A spin glass with unequal bonds on the square lattice, repeating every 25 sites

The infinite square lattice consists of the integer points (x, y), with metric R² = x² + y². Spins σ = ±1 have H = −Σ J σσ′, with bonds on the pairs at R² = 1. The couplings have periods (5,0) and (0,5). Counting x from 0 along each row, the rows y = 0 to 4 of a cell are abcde, fghij, klmno, pqrst, uvwxy. Two letters name a bond, which may cross into the next cell. Unless listed, J = 1.

Sample 1: J = −1 on au, fj, in, rs, uy; J = −2 on ch, ey; J = 2 on ab, bg, cd, mn, pq, qr, rw, st; J = −3 on sx; J = 3 on ae, ej, fk, gh, hi, ij, jo, kl, kp, mr, ot, wx.
Sample 2: J = −1 on bv, ch, ej, hm, kl, pq, qv; J = 2 on ab, di, gl, hi, ij, pt; J = −3 on af, lm, xy; J = 3 on au, cd, ey, jo, ko, mn, ns, ot, st.
Sample 3: J = −1 on af, bc, bg, ch, cw, lq, mn, qr, qv, rw, uv, uy; J = −2 on fk, kl, kp; J = 2 on ab, bv, dx, fg, mr, ns, pt; J = −3 on au, gh, st; J = 3 on de, gl, hm, pu, sx, ty.
Sample 4: J = −1 on ej, in, jo, mr, no; J = −2 on mn; J = 2 on af, au, bc, gh, ns, pt, st, ty, wx; J = −3 on ot, qr, rs; J = 3 on ab, di, fk, ko, pu, rw, sx, uv, uy.

Bound each sample's ground-state energy per cell, E₀, over all configurations of the infinite lattice.

Per cell, E = −S + 2W, where S is the sum of the strengths |J|, and W is that sum over the broken (positive) terms. A loop with a negative product of J is frustrated: it must break a bond. If such loops are weighted so that those through each term add to at most its strength, their total weight is at most W. Those tried here repeat no letter, and loops must close in the infinite lattice.

Sample 1 has S = 86. Its shortest candidates have 4 terms (abvu, aejf, aeyu, bchg, cdih, deyx, fjok, hinm, ijon, mnsr, ptyu, styx), and the best weights give W ≥ 8. Breaking au, bc, de, di, fj, in, ns, ty in every cell would pay for these, but gives bghcwv no break. Allowing up to 6, 8, 10 terms (36, 116, 480 candidates) gives 17/2, 19/2, 10.
The certificate puts weight 1 on abvu, aejf, bchg, cdih, deyx, ijon, ptyu, mnsxwr, ghijotsrml, hijotsxwrm. So E₀ ≥ −86 + 2·10 = −66.
Setting σ = +1 only on s, y breaks au, ch, fj, in, ns, st, ty, xy, so W = 10 and E₀ = −66. The shortest loops proved 80% of W. A ground state can break terms with spare strength only at zero density, and here these are ab, ae, bg, cd, cw, ej, ey, fg, fk, gh, kl, ko, kp, lq, mn, ot, pq, qr, qv, sx, vw, wx.

Sample 2 has S = 80. Its shortest candidates have 4 terms (abgf, abvu, bchg, bcwv, cdih, deji, deyx, fglk, hinm, lmrq, qrwv, styx), and the best weights give W ≥ 7. Breaking bv, ch, de, fg, hm, qr, sx in every cell would pay for these, but gives ghinml no break. Allowing up to 6, 8 terms (36, 120 candidates) gives 17/2, 9.
The certificate puts weight 1 on abvu, cdih, deyx, fglk, lmrq, styx, hijonm, bcdinmlg, ptsrwxyu. So E₀ ≥ −80 + 2·9 = −62.
Setting σ = +1 only on a, b, e, g, h, l, q, u, y breaks bc, de, fg, hi, pu, qr, ty, uv, so W = 9 and E₀ = −62. The shortest loops proved 78% of W. Strength is spare on ab, ae, af, au, cd, cw, ej, ey, fj, gh, ij, jo, ko, kp, lm, mn, ns, ot, pq, pt, qv, st, vw.

Sample 3 has S = 78. Its shortest candidates have 4 terms (aejf, cdih, cdxw, fjok, ghml, hinm, klqp, kotp, mnsr, nots, ptyu, qrwv, rsxw, styx), and the best weights give W ≥ 9. Breaking cd, fj, lm, lq, mn, ot, rw, uy, xy in every cell would pay for these, but gives aeytpu no break. Allowing up to 6 terms (38 candidates) gives 10.
The certificate puts weight 1 on aejf, cdxw, ghml, hinm, klqp, kotp, ptyu, qrwv, styx, deytsx. So E₀ ≥ −78 + 2·10 = −58.
Setting σ = −1 only on c, f, g, l, p, q, t, u, y breaks cd, ey, fj, lm, lq, mn, ot, rw, uy, xy, so W = 10 and E₀ = −58. The shortest loops proved 90% of W. Strength is spare on ab, au, bc, bg, bv, ch, de, di, fg, fk, gh, gl, hm, ij, jo, kl, mr, no, ns, pu, rs, st, sx, uv.

Sample 4 has S = 84. Its shortest candidates have 4 terms (aejf, deji, fjok, ijon, kotp, mnsr, qrwv, rsxw), and the best weights give W ≥ 7. Breaking ej, jo, kp, mr, qv, wx in every cell would pay for these, but gives cdxsrw no break. Allowing up to 6 terms (26 candidates) gives 8.
The certificate puts weight 2 on rsxw; 1 on deji, fjok, kotp, mnsr, qrwv, klqpto. So E₀ ≥ −84 + 2·8 = −68.
Setting σ = −1 only on j, n, p, q, s, t, u, v, w, x, y, and reversing all spins with each step of (0,5), breaks fj, ij, kp, lq, mr, rw, so W = 8 and E₀ = −68. The shortest loops proved 88% of W.

All this took 0.5 s, with the cell's loops already listed.